Rydberg blockade on a 24-site patch of the square lattice, at detuning Δ = 3

24 atoms sit on a square grid of spacing 1 (dots are empty):
  1  2  3  4  5  6  7
  8  9 10 11 12 13 14
 15 16 17 18 19 20 21
  .  . 22 23 24  .  .
A radius of 2.1 blockades 93 pairs. No such pair may be doubly excited. In units of half the Rabi frequency, H = −Σ σˣᵢ − Δk on the allowed configurations, where k counts excited atoms and Δ = 3. Bound the lowest energy E₀.

Bounds, including those on Hψ/ψ, ⟨k⟩ and the cliques' levels, are rounded outwards (lower ones down, upper ones up) unless marked ≈. Widths come from the printed bounds.

Keeping the blockade only inside the cliques {1,15}, {2,8,9,10,16}, {3,4,5,11}, {6}, {7,13,14,21}, {12,18,19,20,24}, {17,22,23} enlarges the space, which can only lower the energy. Each clique is then a superatom whose drive grows as √size, with lowest level −(3 + √(9 + 4×5))/2 > −4.193, −(3 + √(9 + 4×4))/2 = −4, −(3 + √(9 + 4×3))/2 > −3.792, −(3 + √(9 + 4×2))/2 > −3.562 and −(3 + √(9 + 4×1))/2 > −3.303, so E₀ ≥ −2×4.193 − 2×4 − 3.792 − 3.562 − 3.303 = −27.043.

Off-diagonal elements are ≤ 0, so E₀ ≥ min Hψ/ψ for any ψ > 0 (Barta). The N(k) configurations with k excitations leave at most F(k) atoms free to be excited. Take ψ = 1ᵏ. Then Hψ/ψ (last column) is lowest for an excited set that leaves the most free:
k | N | such a set | its free atoms | F | −k − 3k − F ≥
0 | 1 | {} | {1…24} | 24 | −24
1 | 24 | {1} | {4,5,6,7,10…14,16…24} | 18 | −22
2 | 183 | {2,15} | {5,6,7,11,12,13,14,18…24} | 14 | −22
3 | 531 | {2,15,22} | {5,6,7,11,12,13,14,19,20,21} | 10 | −22
4 | 555 | {1,4,16,23} | {7,13,14,20,21} | 5 | −21
5 | 158 | {2,6,11,15,21} | {22,24} | 2 | −22
6 | 5 | {1,4,7,16,20,23} | {} | 0 | −24
So this ψ gives E₀ ≥ −24.00. From above, ψ = 13ᵏ weights the rows by N×169ᵏ, mostly k = 5 (15.7%) and k = 6 (84.0%). The unrounded weights give ⟨k⟩ ≥ 5.836, so E₀ ≤ −(3 + 2/13)⟨k⟩ ≤ −18.40.

Now let ψ be any function of k. Barta gives E₀ ≥ −22.07 if every ratio r(k) = ψ(k+1)/ψ(k) has F(k)r(k) ≤ 22.07 − 3k − k/r(k−1). Rounding each down:
  r(0) = 22.07/24 → 0.919
  r(1) = (22.07 − 3 − 1/0.919)/18 → 0.998
  r(2) = (22.07 − 6 − 2/0.998)/14 → 1.004
  r(3) = (22.07 − 9 − 3/1.004)/10 → 1.008
  r(4) = (22.07 − 12 − 4/1.008)/5 → 1.22
  r(5) = (22.07 − 15 − 5/1.22)/2 → 1.485
and finally 22.07 − 18 − 6/1.485 ≈ 0.030 ≥ 0. This is a tridiagonal eigenproblem with squared off-diagonals (k+1)F(k) = 24, 36, 42, 40, 25, 12. Rayleigh's upper bound replaces F(k) by its mean (k+1)N(k+1)/N(k), giving 24, 2²×183/24 ≈ 30.5, 3²×531/183 ≈ 26.1, 4²×555/531 ≈ 16.7, 5²×158/555 ≈ 7.12, 6²×5/158 ≈ 1.14.

Or each excited atom brings its own factor:
atoms | neighbours | factor | true occupation ≈
1, 7 | 1: {2,3,8,9,15} | 1.36 | 0.02
15, 21 | 15: {1,8,9,16,17} | 1.36 | 0.89
8, 14 | 8: {1,2,9,10,15,16} | 0.72 | 0.001
22, 24 | 22: {10,16,17,18,23,24} | 1.17 | 0.43
23 | 23: {11,17,18,19,22,24} | 1.23 | 0.001
2, 6 | 2: {1,3,4,8,9,10,16} | 1.34 | 0.89
3, 5 | 3: {1,2,4,5,9,10,11,17} | 0.53 | 0.001
4 | 4: {2,3,5,6,10,11,12,18} | 1.35 | 0.0001
16, 20 | 16: {2,8,9,10,15,17,18,22} | 1.34 | 0.02
9, 13 | 9: {1,2,3,8,10,11,15,16,17} | 0.4 | <0.0001
17, 19 | 17: {3,9,10,11,15,16,18,19,22,23} | 0.49 | 0.0004
10, 12 | 10: {2,3,4,8,9,11,12,16,17,18,22} | 0.37 | 0.001
11 | 11: {3,4,5,9,10,12,13,17,18,19,23} | 1.42 | 0.90
18 | 18: {4,10,11,12,16,17,19,20,22,23,24} | 0.36 | 0.001
Of the 1457 configurations, none is worse than the first of these three:
  {3,8,12,21,22} excited, none free: −15 − 1/0.53 − 1/0.72 − 1/0.37 − 1/1.36 − 1/1.17 ≥ −22.569
  {3,7,8,12,22} excited, none free: −15 − 1/0.53 − 1/1.36 − 1/0.72 − 1/0.37 − 1/1.17 ≥ −22.569
  {3,8,14,19,22} excited, none free: −15 − 1/0.53 − 2/0.72 − 1/0.49 − 1/1.17 ≥ −22.561
So E₀ ≥ −22.569, against −24.00 with one factor.

Barta's and Rayleigh's bounds, each optimized separately, with parameters counted after symmetry and widths relative to the 2.1137 that driving provably gains below −18:
  ψ(k), from the two tridiagonal eigenvalues (6 parameters): [−22.0607, −18.5946], 164%
  a factor per excited atom (14 parameters): [−22.5243, −20.1021], 115%
  × a function of k (19 parameters, 0.1 s): [−21.2274, −20.1029], 53%
  × a factor per free atom (33 parameters, 0.3 s): [−20.2757, −20.1111], 7.8%
  × pair factors at distance 2 in the blockade graph (85 parameters, 2 s): [−20.1444, −20.1115], 1.6%
  eigenvector (all 1457 configurations): [−20.1138, −20.1137]

With 85 parameters, the ψ found by minimizing ⟨H⟩ has min Hψ/ψ ≈ −27.11, while Barta's best ψ has ⟨H⟩ ≈ −20.07.

Eigenvectors also give E₀ ≥ −18.7781 at Δ = 2.75 and −21.472 at 3.25. By concavity in Δ, the ground state's ⟨k⟩ lies between 4(20.1137 − 18.7781) = 5.3424 and 4(21.472 − 20.1137) = 5.4332. So a measurement finds one of the 5 maximum independent sets with probability ≥ ⟨k⟩ − 5 ≥ 0.3424 (numerically 0.53).